Which empty orbitals to use in a restricted T2′ condition

Example 1: borinic acid, in 6-31G*

Borinic acid (BH₃O, SMILES BO). Its nuclei are fixed at these points, in Å:
B 0.033 −0.703 0
O −0.121 0.614 0
H3 −0.956 −1.332 0
H4 1.094 −1.221 0
H5 0.668 1.157 0
We keep 12 electrons in 32 localized RHF/6-31G* orbitals, and freeze 4 core electrons. Filled in Hartree–Fock: 1 = σ(B–O), 2 = σ(B–H3), 3 = σ(B–H4), 4 = sp(O), 5 = pz(O), 6 = σ(O–H5). Empty: 7 = pz(B), 8 = σ*(B–O), 9 = σ*(B–H3), 10 = σ*(B–H4), 11 = σ*(O–H5). Outer (empty, and beyond the valence shells): 12–20 = s, px, py, pz, dxy, dyz, dz², dxz, dx²−y² on B; 21–29 = s, px, py, pz, dxy, dyz, dz², dxz, dx²−y² on O; 30 = s on H3; 31 = s on H4; 32 = s on H5.

H is the Hamiltonian in these orbitals, defined by its integrals rounded to doubles, and E₀ is its lowest singlet energy, in this finite basis and not the continuum. Energies are in millihartree, measured from the Hartree–Fock energy, rounded to −101.31886 hartree. Hartree–Fock means the solution that our iterations reach, which need not be the lowest. Bounds are proved, rounding errors included, and other numbers are only computed. The bounds are rounded outwards, and the windows between them come from the printed numbers. A solve can stop short of its optimum, usually by under 0.1 millihartree, so two solves of the same program can differ slightly.

A lower bound L comes from a semidefinite program that writes H − L as a sum of squares, plus terms that vanish at this electron number and spin. The P, Q and G conditions supply the squares O†O in which O is a sum of terms a_p a_q (P), of terms a†_p a†_q (Q), or of terms a†_p a_q and a constant (G). The T2′ condition supplies (C + u)†(C + u) + (C + v)(C + v)†, whose three-body parts cancel. Here C is a sum of cubic terms a†_p a_q a_r, and u and v are sums of single annihilators. We use the doublet part of T2′, in which C has spin ½ and is a sum of terms E_pq a_r, where E_pq = a†_p↑ a_q↑ + a†_p↓ a_q↓. The dual program minimizes the energy over one- and two-electron density matrices that give the vanishing terms a zero mean and no allowed square a negative one. No real state need have these relaxed density matrices. A square's mean is a quadratic form in its coefficients, so each condition says that this form's matrix has no negative eigenvalue. To write it, we normal-order the terms with respect to Hartree–Fock, and count distinct products of spin-orbital operators as orthonormal.

An upper bound comes from a trial state, for which we try two or more choices of orbitals and starting point, suggested by a rough solve with T2′, and keep the most promising. Apart from the bound, we compute the state's second-order perturbation correction, from a random sample of its terms if there are too many to sum.

A selected-CI trial state of about 1.9 million determinants in localized orbitals gives E₀ ≤ −275.6, and second-order perturbation theory would lower its energy by 1.6. P, Q and G give E₀ ≥ −343.3, so the window between the bounds is 67.7 wide.

The whole T2′ matrix has rows for 32³ = 32768 index triples pqr. To keep it small, we allow only the triples with all three indices among the 6 occupied orbitals and k of the 26 empty ones, with any u and v. Rotating the empty orbitals among themselves changes neither E₀ nor the bound from P, Q and G, but it does change this restricted bound. So we compare several ways to choose and order them. For each we list the first few by their main components, with their Fock energies and their occupations in the trial state, which has 0.195 electrons in all the empty orbitals. Then for each k we give the share of those electrons that the k orbitals hold, from their unrounded occupations, and the lowest and fifth-lowest eigenvalues of the restricted matrix at the relaxed density matrices of P, Q and G. These are in thousandths. A negative eigenvalue is a violation, and any above −0.05 is shown as 0.

Canonical orbitals diagonalize the spin-averaged Fock matrix, lowest first.
number | main components | Fock energy | occupation
1 | 0.96 pz(B) + 0.27 outer pz(B) | 154 | 0.027
2 | 0.76 σ*(O–H5) − 0.44 outer s(H5) − 0.36 σ*(B–O) | 220 | 0.013
3 | 0.58 σ*(B–H3) + 0.52 σ*(B–H4) − 0.35 outer s(H3) | 331 | 0.011
4 | 0.59 σ*(B–O) + 0.51 outer py(B) + 0.34 σ*(B–H4) | 349 | 0.011
5 | 0.53 σ*(B–H3) − 0.48 σ*(B–H4) − 0.39 outer s(H3) | 414 | 0.012
6 | 0.84 outer px(B) − 0.33 outer s(H3) | 589 | 0.007
7 | 0.78 outer s(B) + 0.35 outer s(H4) − 0.34 outer py(B) | 616 | 0.006
Restricted to the first k of these:
k | triples | share of the electrons | lowest eigenvalue | fifth | E₀ ≥ | gain
5 | 1331 | 38% | −7.2 | −3.1 | −341.8 | 1.5
7 | 2197 | 44% | −8.8 | −4.0 | −341.0 | 2.3
14 | 8000 | 79% | −17.8 | −12.1 | −329.4 | 13.9
18 | 13824 | 89% | −21.0 | −14.6 | −316.9 | 26.4
22 | 21952 | 96% | −23.3 | −17.2 | −300.0 | 43.3

Bare-core orbitals diagonalize the one-electron Hamiltonian in the field of just the nuclei and any frozen core, lowest first.
number | main components | Fock energy | occupation
1 | 0.84 σ*(B–O) + 0.30 σ*(O–H5) − 0.28 outer py(O) | 1123 | 0.023
2 | 0.82 σ*(O–H5) − 0.41 outer px(O) | 955 | 0.025
3 | 0.77 pz(B) + 0.53 outer pz(O) + 0.25 outer dyz(B) | 741 | 0.033
4 | 0.45 σ*(B–H4) − 0.43 outer dxy(O) − 0.42 σ*(B–H3) | 1119 | 0.016
5 | 0.58 outer dx²−y²(O) + 0.48 outer s(O) + 0.36 outer dz²(O) | 1370 | 0.007
6 | 0.68 outer pz(O) + 0.54 outer dyz(O) + 0.34 outer pz(B) | 1197 | 0.008
7 | 0.57 outer py(O) − 0.42 outer dxy(O) − 0.37 outer dx²−y²(O) | 1304 | 0.009
Restricted to the first k of these:
k | triples | share of the electrons | lowest eigenvalue | fifth | E₀ ≥ | gain
5 | 1331 | 53% | −8.7 | −6.6 | −337.8 | 5.5
7 | 2197 | 62% | −11.2 | −9.0 | −331.5 | 11.8
14 | 8000 | 86% | −17.6 | −13.3 | −308.5 | 34.8
18 | 13824 | 93% | −20.8 | −15.9 | −295.9 | 47.4
22 | 21952 | 97% | −22.6 | −17.7 | −286.1 | 57.2

MP2 natural orbitals diagonalize the density matrix of MP2's double excitations, most occupied first.
number | main components | Fock energy | occupation
1 | 0.81 pz(B) + 0.57 outer pz(O) | 649 | 0.035
2 | 0.87 σ*(O–H5) + 0.33 σ*(B–O) − 0.28 outer px(O) | 811 | 0.027
3 | 0.67 σ*(B–O) + 0.43 outer px(O) − 0.36 outer py(O) | 951 | 0.024
4 | 0.55 σ*(B–O) − 0.41 σ*(O–H5) + 0.39 σ*(B–H3) | 887 | 0.018
5 | 0.69 σ*(B–H3) + 0.67 σ*(B–H4) | 668 | 0.017
6 | 0.45 σ*(B–H3) − 0.43 σ*(B–H4) − 0.36 outer s(O) | 902 | 0.012
7 | 0.69 outer dyz(O) + 0.54 outer pz(O) − 0.34 pz(B) | 1296 | 0.008
Restricted to the first k of these:
k | triples | share of the electrons | lowest eigenvalue | fifth | E₀ ≥ | gain
5 | 1331 | 62% | −10.2 | −8.0 | −337.7 | 5.6
7 | 2197 | 72% | −12.7 | −10.2 | −333.6 | 9.7
14 | 8000 | 93% | −19.3 | −16.0 | −308.1 | 35.2
18 | 13824 | 97% | −22.4 | −17.3 | −295.2 | 48.1
22 | 21952 | 99% | −23.7 | −17.8 | −284.4 | 58.9

The trial state's natural orbitals diagonalize its density matrix, most occupied first.
number | main components | Fock energy | occupation
1 | 0.91 pz(B) + 0.39 outer pz(O) | 454 | 0.036
2 | 0.94 σ*(O–H5) | 760 | 0.027
3 | 0.75 σ*(B–O) + 0.49 σ*(B–H4) + 0.28 outer px(O) | 834 | 0.025
4 | 0.79 σ*(B–H3) + 0.37 σ*(B–O) − 0.27 σ*(B–H4) | 746 | 0.019
5 | 0.76 σ*(B–H4) + 0.47 σ*(B–H3) − 0.38 σ*(B–O) | 692 | 0.017
6 | 0.53 outer px(O) − 0.41 outer s(O) + 0.39 outer px(B) | 1032 | 0.012
7 | 0.80 outer pz(O) + 0.41 outer dyz(O) − 0.33 pz(B) | 1086 | 0.008
Restricted to the first k of these:
k | triples | share of the electrons | lowest eigenvalue | fifth | E₀ ≥ | gain
5 | 1331 | 63% | −11.0 | −9.1 | −337.8 | 5.5
7 | 2197 | 73% | −13.6 | −10.6 | −333.8 | 9.5
14 | 8000 | 94% | −19.6 | −16.2 | −308.8 | 34.5
18 | 13824 | 97% | −22.8 | −17.5 | −295.5 | 47.8
22 | 21952 | 99% | −23.8 | −17.9 | −284.7 | 58.6

All triples give E₀ ≥ −279.3, a window of 3.7, which is a gain of 64.0. As shares of that gain:
k | share of the triples | best orbitals | worst
5 | 4.1% | MP2 natural, 8.8% | canonical, 2.3%
7 | 6.7% | bare-core, 18% | canonical, 3.6%
14 | 24% | MP2 natural, 55% | canonical, 22%
18 | 42% | MP2 natural, 75% | canonical, 41%
22 | 67% | MP2 natural, 92% | canonical, 68%

Example 2: [O=CHO···H···H]⁻ with H1 2.26 Å from O2 and 0.78 Å from H6 (singlet), in 6-31G*

The definitions and methods carry over from above, with every symbol now referring to this example.

The reacting complex [O=CHO···H···H]⁻, with H1 2.26 Å from O2 and 0.78 Å from H6, in a straight line. Its nuclei are fixed at these points, in Å:
H1 1.691 −1.716 0
O2 −0.442 −0.967 0
C −0.477 0.355 0
O4 0.475 1.075 0
H5 −1.523 0.696 0
H6 2.426 −1.975 0
We keep 20 electrons in 45 localized RHF/6-31G* orbitals, and freeze 6 core electrons. Filled in Hartree–Fock: 1 = σ(H1–H6), 2 = sp(O2), 3 = p(O2), 4 = σ(O2–C), 5 = πz(O2–C), 6 = σ(C–O4), 7 = πz(C–O4), 8 = σ(C–H5), 9 = sp(O4), 10 = p(O4). Empty: 11 = σ*(H1–H6), 12 = σ*(O2–C), 13 = πz*(O2–C–O4), 14 = σ*(C–O4), 15 = σ*(C–H5). Outer (empty, and beyond the valence shells): 16 = s on H1; 17–25 = s, px, py, pz, dxy, dyz, dz², dxz, dx²−y² on O2; 26–34 = s, px, py, pz, dxy, dyz, dz², dxz, dx²−y² on C; 35–43 = s, px, py, pz, dxy, dyz, dz², dxz, dx²−y² on O4; 44 = s on H5; 45 = s on H6.

Energies are in millihartree, measured from the Hartree–Fock energy, rounded to −189.29964 hartree.

A selected-CI trial state of about 1 million determinants in localized orbitals gives E₀ ≤ −507.8, and second-order perturbation theory would lower its energy by 19.2. P, Q and G give E₀ ≥ −684.4, so the window between the bounds is 176.6 wide.

The whole T2′ matrix has rows for 45³ = 91125 index triples pqr. To keep it small, we allow only the triples with all three indices among the 10 occupied orbitals and k of the 35 empty ones, with any u and v. Rotating the empty orbitals among themselves changes neither E₀ nor the bound from P, Q and G, but it does change this restricted bound. So we compare several ways to choose and order them. For each we list the first few by their main components, with their Fock energies and their occupations in the trial state, which has 0.325 electrons in all the empty orbitals.

Canonical orbitals diagonalize the spin-averaged Fock matrix, lowest first.
number | main components | Fock energy | occupation
1 | 0.84 σ*(H1–H6) − 0.39 outer s(H6) + 0.29 outer s(H1) | 454 | 0.019
2 | 0.96 πz*(O2–C–O4) − 0.26 outer pz(C) | 459 | 0.064
3 | 0.74 σ*(C–H5) − 0.58 outer s(H5) | 500 | 0.018
4 | 0.63 outer py(C) + 0.51 σ*(C–O4) + 0.37 outer px(C) | 679 | 0.012
5 | 0.61 σ*(O2–C) − 0.47 outer s(C) + 0.34 outer py(C) | 731 | 0.017
6 | 0.95 outer pz(C) | 975 | 0.006
7 | 0.63 outer s(H6) + 0.62 outer s(H1) + 0.30 σ*(O2–C) | 994 | 0.009
8 | 0.59 σ*(O2–C) − 0.52 outer py(C) + 0.37 outer s(C) | 1091 | 0.015
9 | 0.72 outer px(C) − 0.40 outer s(C) − 0.25 outer s(H5) | 1197 | 0.007
10 | 0.68 σ*(C–O4) − 0.39 outer s(C) − 0.30 outer px(C) | 1226 | 0.013
Restricted to the first k of these:
k | triples | share of the electrons | lowest eigenvalue | fifth | E₀ ≥ | gain
5 | 3375 | 40% | −11.8 | −9.2 | −680.3 | 4.1
13 | 12167 | 66% | −24.8 | −18.9 | −661.1 | 23.3
17 | 19683 | 79% | −30.7 | −24.3 | −650.3 | 34.1
23 | 35937 | 89% | −36.0 | −28.8 | −619.6 | 64.8
31 | 68921 | 98% | −40.1 | −32.6 | −562.7 | 121.7

Localized orbitals are those listed above, valence before outer, and then by falling occupation in the trial state.
number | main components | Fock energy | occupation
1 | πz*(O2–C–O4) | 522 | 0.071
2 | σ*(O2–C) | 984 | 0.033
3 | σ*(H1–H6) | 747 | 0.025
4 | σ*(C–H5) | 862 | 0.024
5 | σ*(C–O4) | 1156 | 0.024
6 | outer px(O2) | 1693 | 0.013
7 | outer pz(O2) | 1560 | 0.011
8 | outer py(O4) | 1597 | 0.010
9 | outer pz(O4) | 1528 | 0.009
10 | outer px(O4) | 1583 | 0.008
Restricted to the first k of these:
k | triples | share of the electrons | lowest eigenvalue | fifth | E₀ ≥ | gain
5 | 3375 | 55% | −21.0 | −15.7 | −674.7 | 9.7
13 | 12167 | 76% | −26.6 | −19.0 | −656.1 | 28.3
17 | 19683 | 82% | −28.7 | −20.8 | −644.1 | 40.3
23 | 35937 | 89% | −32.2 | −25.3 | −609.2 | 75.2
31 | 68921 | 97% | −37.5 | −30.8 | −567.8 | 116.6

Exchange orbitals diagonalize the exchange operator of the occupied orbitals that aren't frozen, largest first.
number | main components | Fock energy | occupation
1 | 0.91 πz*(O2–C–O4) − 0.26 outer pz(O2) − 0.26 outer pz(O4) | 850 | 0.068
2 | 0.82 σ*(O2–C) − 0.48 σ*(C–O4) | 1190 | 0.033
3 | 0.80 σ*(C–O4) + 0.45 σ*(O2–C) | 1388 | 0.024
4 | 0.65 σ*(C–H5) + 0.33 outer dx²−y²(O4) − 0.29 outer dx²−y²(C) | 1524 | 0.020
5 | 0.59 outer dxy(O4) − 0.36 outer dxy(O2) + 0.34 outer dx²−y²(C) | 2164 | 0.008
6 | 0.58 outer dxz(O4) + 0.57 outer dyz(O2) − 0.39 outer dyz(C) | 2088 | 0.007
7 | 0.66 outer dx²−y²(O2) − 0.42 outer dxy(O4) − 0.27 outer dxy(O2) | 2207 | 0.007
8 | 0.59 outer dx²−y²(O4) − 0.52 outer dz²(O2) | 2097 | 0.009
9 | 0.93 outer dxz(O2) | 2338 | 0.005
10 | 0.56 outer dz²(O2) − 0.55 outer dxy(O2) + 0.30 outer s(O2) | 2087 | 0.009
Restricted to the first k of these:
k | triples | share of the electrons | lowest eigenvalue | fifth | E₀ ≥ | gain
5 | 3375 | 47% | −13.9 | −10.6 | −677.3 | 7.1
13 | 12167 | 64% | −20.4 | −15.8 | −653.2 | 31.2
17 | 19683 | 75% | −23.3 | −19.6 | −630.1 | 54.3
23 | 35937 | 90% | −28.9 | −25.0 | −592.8 | 91.6
31 | 68921 | 98% | −37.8 | −30.7 | −550.7 | 133.7

Bare-core orbitals diagonalize the one-electron Hamiltonian in the field of just the nuclei and any frozen core, lowest first.
number | main components | Fock energy | occupation
1 | 0.80 σ*(O2–C) − 0.51 σ*(C–O4) | 1181 | 0.032
2 | 0.94 πz*(O2–C–O4) | 779 | 0.067
3 | 0.79 σ*(C–O4) + 0.50 σ*(O2–C) | 1435 | 0.023
4 | 0.70 σ*(C–H5) + 0.33 outer dxy(C) − 0.33 outer dx²−y²(C) | 1457 | 0.021
5 | 0.61 outer dyz(C) − 0.51 outer pz(O2) + 0.36 outer pz(O4) | 1837 | 0.010
6 | 0.49 outer px(O2) + 0.46 outer px(C) + 0.36 σ*(C–H5) | 1413 | 0.013
7 | 0.39 outer dxy(C) + 0.38 outer dx²−y²(C) − 0.36 outer py(C) | 1701 | 0.009
8 | 0.52 outer dxz(C) + 0.45 outer pz(C) + 0.44 outer pz(O4) | 1645 | 0.006
9 | 0.54 outer dxz(C) − 0.49 outer pz(C) − 0.33 outer dyz(C) | 1565 | 0.007
10 | 0.56 outer dz²(C) + 0.40 outer dz²(O4) − 0.34 outer px(O2) | 1730 | 0.007
Restricted to the first k of these:
k | triples | share of the electrons | lowest eigenvalue | fifth | E₀ ≥ | gain
5 | 3375 | 47% | −14.2 | −10.4 | −676.3 | 8.1
13 | 12167 | 68% | −24.3 | −18.4 | −648.9 | 35.5
17 | 19683 | 75% | −27.2 | −21.5 | −630.9 | 53.5
23 | 35937 | 85% | −32.9 | −27.2 | −587.0 | 97.4
31 | 68921 | 91% | −39.1 | −31.4 | −545.7 | 138.7

Relaxed natural orbitals diagonalize the relaxed density matrix of P, Q and G, most occupied first.
number | main components | Fock energy | occupation
1 | 0.99 πz*(O2–C–O4) | 539 | 0.073
2 | 0.85 σ*(O2–C) − 0.30 σ*(C–O4) − 0.26 σ*(H1–H6) | 941 | 0.034
3 | 0.75 σ*(C–H5) − 0.42 σ*(H1–H6) − 0.35 σ*(O2–C) | 775 | 0.029
4 | 0.65 σ*(C–O4) + 0.43 σ*(H1–H6) + 0.39 σ*(C–H5) | 896 | 0.026
5 | 0.61 σ*(C–O4) − 0.61 σ*(H1–H6) − 0.41 σ*(C–H5) | 910 | 0.021
6 | 0.54 outer py(C) + 0.40 outer py(O4) + 0.37 outer px(O2) | 1314 | 0.014
7 | 0.47 outer s(O4) + 0.42 outer px(O4) + 0.40 outer s(C) | 1252 | 0.011
8 | 0.58 outer py(O4) − 0.46 outer px(O2) − 0.27 outer px(C) | 1336 | 0.012
9 | 0.82 outer pz(O2) − 0.46 outer pz(O4) | 1529 | 0.013
10 | 0.48 outer px(O4) − 0.42 outer s(O2) − 0.39 outer px(O2) | 1533 | 0.011
Restricted to the first k of these:
k | triples | share of the electrons | lowest eigenvalue | fifth | E₀ ≥ | gain
5 | 3375 | 57% | −23.1 | −15.7 | −674.4 | 10.0
13 | 12167 | 81% | −31.3 | −23.9 | −649.3 | 35.1
17 | 19683 | 88% | −34.6 | −28.3 | −630.8 | 53.6
23 | 35937 | 95% | −38.1 | −30.8 | −595.8 | 88.6
31 | 68921 | 99% | −40.5 | −33.3 | −549.8 | 134.6

All triples give E₀ ≥ −535.4, a window of 27.6, which is a gain of 149.0. As shares of that gain:
k | share of the triples | best orbitals | worst
5 | 3.7% | relaxed natural, 6.7% | canonical, 2.8%
13 | 13% | bare-core, 24% | canonical, 16%
17 | 22% | exchange, 36% | canonical, 23%
23 | 39% | bare-core, 65% | canonical, 43%
31 | 76% | bare-core, 93% | localized, 78%

Example 3: the molecule ClHO₂ (SMILES OOCl) with its O1–O2 bond stretched to 1.60 Å, in 6-31G

The definitions and methods carry over from above, with every symbol now referring to this example.

The molecule ClHO₂ (SMILES OOCl, with its heavy atoms numbered from the left), with its O1–O2 bond stretched from 1.37 to 1.60 Å. Its nuclei are fixed at these points, in Å:
O1 0.144 −0.406 −1.64
O2 −0.039 0.658 −0.46
Cl −0.005 −0.077 1.099
H −0.75 −0.702 −1.888
We keep 20 electrons in 26 localized RHF/6-31G orbitals, and freeze 14 core electrons. Filled in Hartree–Fock: 1 = sp(O1), 2 = p(O1), 3 = σ(O1–O2), 4 = σ(O1–H), 5 = s(O2), 6 = p(O2), 7 = σ(O2–Cl), 8 = s(Cl), 9 = p(Cl), 10 = p′(Cl). Empty: 11 = σ*(O1–O2), 12 = σ*(O1–H), 13 = σ*(O2–Cl). Outer (empty, and beyond the valence shells): 14–17 = s, px, py, pz on O1; 18–21 = s, px, py, pz on O2; 22–25 = s, px, py, pz on Cl; 26 = s on H.

Energies are in millihartree, measured from the Hartree–Fock energy, rounded to −609.50268 hartree.

A selected-CI trial state of about 500,000 determinants in localized orbitals gives E₀ ≤ −341.0, and second-order perturbation theory would lower its energy by 4.4. P, Q and G give E₀ ≥ −426.5, so the window between the bounds is 85.5 wide.

The whole T2′ matrix has rows for 26³ = 17576 index triples pqr. To keep it small, we allow only the triples with at least two indices among the 10 occupied orbitals and k of the 16 empty ones, with any u and v. Rotating the empty orbitals among themselves changes neither E₀ nor the bound from P, Q and G, but it does change this restricted bound. So we compare several ways to choose and order them. For each we list the first few by their main components, with their Fock energies and their occupations in the trial state, which has 0.349 electrons in all the empty orbitals.

Canonical orbitals diagonalize the spin-averaged Fock matrix, lowest first.
number | main components | Fock energy | occupation
1 | 0.77 σ*(O2–Cl) − 0.60 σ*(O1–O2) | 44 | 0.105
2 | 0.66 σ*(O1–O2) + 0.56 σ*(O2–Cl) + 0.40 σ*(O1–H) | 136 | 0.080
3 | 0.73 σ*(O1–H) − 0.46 outer s(H) − 0.42 σ*(O1–O2) | 221 | 0.035
4 | 0.98 outer s(Cl) | 533 | 0.008
5 | 0.69 outer pz(Cl) − 0.68 outer py(Cl) | 600 | 0.010
6 | 0.96 outer px(Cl) | 612 | 0.010
Restricted to the first k of these:
k | triples | share of the electrons | lowest eigenvalue | fifth | E₀ ≥ | gain
1 | 6776 | 30% | −29.9 | −15.3 | −380.6 | 45.9
4 | 9800 | 65% | −33.3 | −21.2 | −362.6 | 63.9
5 | 10800 | 68% | −33.8 | −21.7 | −361.5 | 65.0
6 | 11776 | 71% | −34.1 | −22.0 | −360.5 | 66.0
9 | 14440 | 82% | −35.3 | −24.0 | −354.9 | 71.6

Localized orbitals are those listed above, valence before outer, and then by falling occupation in the trial state.
number | main components | Fock energy | occupation
1 | σ*(O1–O2) | 146 | 0.130
2 | σ*(O2–Cl) | 119 | 0.085
3 | σ*(O1–H) | 463 | 0.027
4 | outer px(O2) | 1164 | 0.017
5 | outer py(O1) | 1203 | 0.012
6 | outer pz(O1) | 1232 | 0.010
Restricted to the first k of these:
k | triples | share of the electrons | lowest eigenvalue | fifth | E₀ ≥ | gain
1 | 6776 | 37% | −29.7 | −15.4 | −377.7 | 48.8
4 | 9800 | 74% | −33.8 | −22.1 | −361.3 | 65.2
5 | 10800 | 77% | −34.3 | −22.7 | −359.4 | 67.1
6 | 11776 | 80% | −34.9 | −23.5 | −358.0 | 68.5
9 | 14440 | 88% | −36.1 | −25.3 | −353.4 | 73.1

Bare-core orbitals diagonalize the one-electron Hamiltonian in the field of just the nuclei and any frozen core, lowest first.
number | main components | Fock energy | occupation
1 | 0.95 σ*(O1–O2) | 332 | 0.124
2 | 0.89 σ*(O2–Cl) − 0.31 outer pz(O2) + 0.27 outer py(O2) | 454 | 0.077
3 | 0.44 outer py(O2) − 0.43 outer pz(O1) − 0.42 outer s(O2) | 1276 | 0.013
4 | 0.66 σ*(O1–H) + 0.47 outer px(O1) + 0.32 outer px(O2) | 1020 | 0.023
5 | 0.89 outer px(O2) − 0.37 σ*(O1–H) | 1062 | 0.019
6 | 0.64 outer py(O1) − 0.53 outer pz(O2) − 0.32 outer pz(O1) | 1061 | 0.017
Restricted to the first k of these:
k | triples | share of the electrons | lowest eigenvalue | fifth | E₀ ≥ | gain
1 | 6776 | 36% | −29.4 | −15.1 | −378.0 | 48.5
4 | 9800 | 68% | −33.3 | −21.8 | −362.0 | 64.5
5 | 10800 | 73% | −33.7 | −22.6 | −359.5 | 67.0
6 | 11776 | 78% | −34.6 | −23.9 | −357.4 | 69.1
9 | 14440 | 87% | −35.8 | −25.4 | −353.2 | 73.3

Relaxed natural orbitals diagonalize the relaxed density matrix of P, Q and G, most occupied first.
number | main components | Fock energy | occupation
1 | 0.90 σ*(O1–O2) − 0.42 σ*(O2–Cl) | 104 | 0.132
2 | 0.90 σ*(O2–Cl) + 0.42 σ*(O1–O2) | 180 | 0.086
3 | 0.96 σ*(O1–H) | 567 | 0.029
4 | 0.79 outer px(O2) + 0.31 outer px(O1) + 0.31 outer px(Cl) | 1010 | 0.018
5 | 0.56 outer py(O1) − 0.53 outer pz(O1) + 0.33 outer px(O2) | 976 | 0.018
6 | 0.60 outer s(O2) + 0.50 outer s(Cl) + 0.38 outer s(O1) | 1018 | 0.011
Restricted to the first k of these:
k | triples | share of the electrons | lowest eigenvalue | fifth | E₀ ≥ | gain
1 | 6776 | 38% | −30.0 | −16.2 | −378.4 | 48.1
4 | 9800 | 76% | −34.0 | −22.4 | −361.0 | 65.5
5 | 10800 | 81% | −34.6 | −23.4 | −358.6 | 67.9
6 | 11776 | 84% | −35.2 | −24.3 | −355.9 | 70.6
9 | 14440 | 92% | −36.4 | −25.6 | −352.1 | 74.4

Excess orbitals diagonalize the relaxed density matrix of P, Q and G minus the trial state's, largest first.
number | main components | Fock energy | occupation
1 | 0.78 σ*(O1–O2) − 0.62 σ*(O2–Cl) | 67 | 0.122
2 | 0.78 σ*(O2–Cl) + 0.61 σ*(O1–O2) | 169 | 0.090
3 | 0.81 σ*(O1–H) − 0.37 outer s(Cl) | 491 | 0.020
4 | 0.67 outer s(Cl) + 0.52 σ*(O1–H) + 0.29 outer pz(O1) | 640 | 0.017
5 | 0.66 outer px(O2) + 0.52 outer px(Cl) + 0.41 outer px(O1) | 912 | 0.016
6 | 0.54 outer py(Cl) + 0.45 outer py(O2) + 0.39 outer py(O1) | 872 | 0.015
Restricted to the first k of these:
k | triples | share of the electrons | lowest eigenvalue | fifth | E₀ ≥ | gain
1 | 6776 | 35% | −30.1 | −15.9 | −379.4 | 47.1
4 | 9800 | 71% | −34.0 | −22.2 | −360.9 | 65.6
5 | 10800 | 76% | −34.5 | −23.1 | −358.5 | 68.0
6 | 11776 | 80% | −35.1 | −24.2 | −356.2 | 70.3
9 | 14440 | 88% | −36.5 | −25.7 | −352.0 | 74.5

All triples give E₀ ≥ −348.8, a window of 7.8, which is a gain of 77.7. As shares of that gain:
k | share of the triples | best orbitals | worst
1 | 39% | localized, 63% | canonical, 59%
4 | 56% | excess, 84% | canonical, 82%
5 | 61% | excess, 88% | canonical, 84%
6 | 67% | relaxed natural, 91% | canonical, 85%
9 | 82% | excess, 96% | canonical, 92%